The vertical singlet–triplet gap of HCPH⁺, by partitioning

HCPH⁺ is linear, in the order H–C–P–H′ along z. It has C–H = 1.09 Å, C–P = 1.52 Å and P–H′ = 1.41 Å. Ĥ is the Coulomb Hamiltonian of 8 electrons (14 more are frozen) in 9 orbitals: 6σ² 7σ² 2π⁴ of Hartree–Fock (RHF) in cc-pVDZ, and the 5 virtual combinations closest to the STO-3G space. Its rounded integrals define a finite-basis problem, not the continuum one. Energies are in mEh, with totals counted from E(RHF) = −379.325 Eh. The Fock levels are 6σ −1031 (35% on P), 7σ −915 (38% on C), 2π −662 (55% on P), 8σ −101 (42% on H′), 3π −72 (54% on C), 9σ 294 (45% on H) and 10σ 652 (43% on P). Percentages are uncertified weights of orbitals on atoms and, below, of vectors in excitations i → a of the RHF determinant (only the largest are listed). The active orbitals are then relaxed to minimize the mean energy of the two states below (CASSCF), and keep their names.

Bound G = E(triplet) − E(singlet) between the lowest states of each spin in these orbitals (labels in C₂v), from growing sets of perturbatively selected configurations. Bounds are rounded outwards. Widths are taken from the printed bounds; other table entries, intermediate steps and diagnostics use unrounded values.

As an exception, the bounds on G come from the printed bounds on the two energies. The Ritz bound U is rounded up.

Each set starts from the heaviest configuration in its spin's lowest state, as found by an untimed diagonalization. The kept configurations give a Ritz bound U, with residual r. Replacing Ĥ's block among the others by anything smaller gives a lower bound, as a small Schur complement. Two choices are a flat floor q, and a scaled diagonal U + κ(D − U), with D each configuration's mean energy. The best q and κ are found from that whole block, and proved by Cholesky factorizations. For small r, the scaled bound is usually about U − e₂/κ, where e₂ = Σr²/(D − U) is the second-order correction.

The singlet (1436 ¹A₁ states) starts from RHF's occupations. Its largest second-order terms are 120 (2π² → 3π²), 15.8 (7σ 2π → 3π 10σ) and 13.8 (7σ 2π → 8σ 3π). With a residual norm of 393.00 and q = 117, the flat bound is 60.30 − √(56.70² + 393.00²) ≈ −336.8.
kept | ms | U | ‖r‖ | q | flat bound | e₂ | κ | scaled bound | state that limits κ
1 | 590 | 3.7 | 393 | 117 | −336.8 | 188 | 0.26 | −281.9 | 90% 2π → 3π
7 | 610 | −66.4 | 283 | 117 | −273.5 | 49.9 | 0.36 | −181.1 | 87% 2π → 3π
26 | 570 | −98.8 | 197 | 117 | −275.2 | 20.8 | 0.39 | −158.6 | 86% 2π → 3π
102 | 540 | −115.5 | 110 | 121 | −436.6 | 5.37 | 0.42 | −130.2 | 88% 2π → 3π
265 | 580 | −119.6 | 61.2 | 872 | −123.9 | 1.41 | 0.67 | −122.0 | 25% 7σ² 2π → 8σ² 3π
650 | 1100 | −121.04 | 19.5 | 906 | −121.46 | 0.121 | 0.72 | −121.23 | 37% 7σ 2π³ → 8σ² 3π 9σ
With 265 kept, the scaled bound is 0.83 under the uncertified −121.166, and the flat one 2.7. Plain U − e₂ is no bound: with 7 kept it gives −116.3, above that −121.166.

The triplet (1880 ³A₁ states) starts from 2π → 3π. Left outside is a state that is 91% 2π → 3π, too low for a useful κ. With a residual norm of 301.59 and q = 36, the flat bound is 75.56 − √(39.56² + 301.59²) ≈ −228.7.
kept | ms | U | ‖r‖ | q | flat bound | e₂ | κ | scaled bound | state that limits κ
1 | 620 | 115.2 | 302 | 36 | −228.7 | – | – | – | 91% 2π → 3π
12 | 1300 | 77.3 | 271 | 226 | −140.2 | 52.6 | 0.34 | −54.9 | 56% 7σ → 8σ
30 | 1200 | 52.4 | 225 | 226 | −123.9 | 30.1 | 0.38 | −23.4 | 53% 7σ → 8σ
112 | 1100 | 28.1 | 141 | 235 | −143.5 | 10.4 | 0.45 | −0.1 | 90% 2π² → 3π²
330 | 1200 | 18.4 | 72.1 | 349 | −52.8 | 2.24 | 0.52 | 13.6 | 53% 7σ → 8σ
853 | 2300 | 16.07 | 22.4 | 726 | 15.29 | 0.178 | 0.65 | 15.77 | 25% 2π² → 8σ 9σ
With 330 kept, the scaled bound is 2.3 under the uncertified 15.869, and the flat one 69. Plain U − e₂ is no bound: with 12 kept it gives 24.7, above that 15.869. Ignoring the signs outside the kept 330, as Gershgorin's discs do, would cut κ from 0.52 to −0.33.

Factorizations show that no other symmetry of either spin in this space falls below its bound. Row by row, with the better lower bound, G lies in [−232.4, 397.1], [11.5, 258.4], [75.4, 211.0], [115.4, 158.3], [133.2, 140.4] and [136.81, 137.30]. The last is [3.722, 3.737] eV, with a width of 0.36% of the uncertified |G| = 137.0 mEh. In this space the singlet is lower, as row 2 is the first to show.

Varying C–P, with new orbitals and about 45% kept:
C–P | singlet | energy | triplet | energy | G
1.30 Å | ¹A₁, 91% RHF's occupations | [−21.29, −21.18] | ³A₁, 93% 2π → 3π | [179.59, 179.79] | [200.77, 201.08]
1.52 Å | ¹A₁, 88% RHF's occupations | [−121.23, −121.04] | ³A₁, 91% 2π → 3π | [15.77, 16.07] | [136.81, 137.30]
1.80 Å | ¹A₁, 81% RHF's occupations | [−69.04, −68.69] | ³A₁, 86% 2π → 3π | [6.92, 7.42] | [75.61, 76.46]
2.10 Å | ¹A₁, 66% RHF's occupations | [23.86, 24.54] | ³B₁, 75% 2π → 8σ | [44.57, 45.14] | [20.03, 21.28]

So G falls at each step from 1.30 Å to 2.10 Å.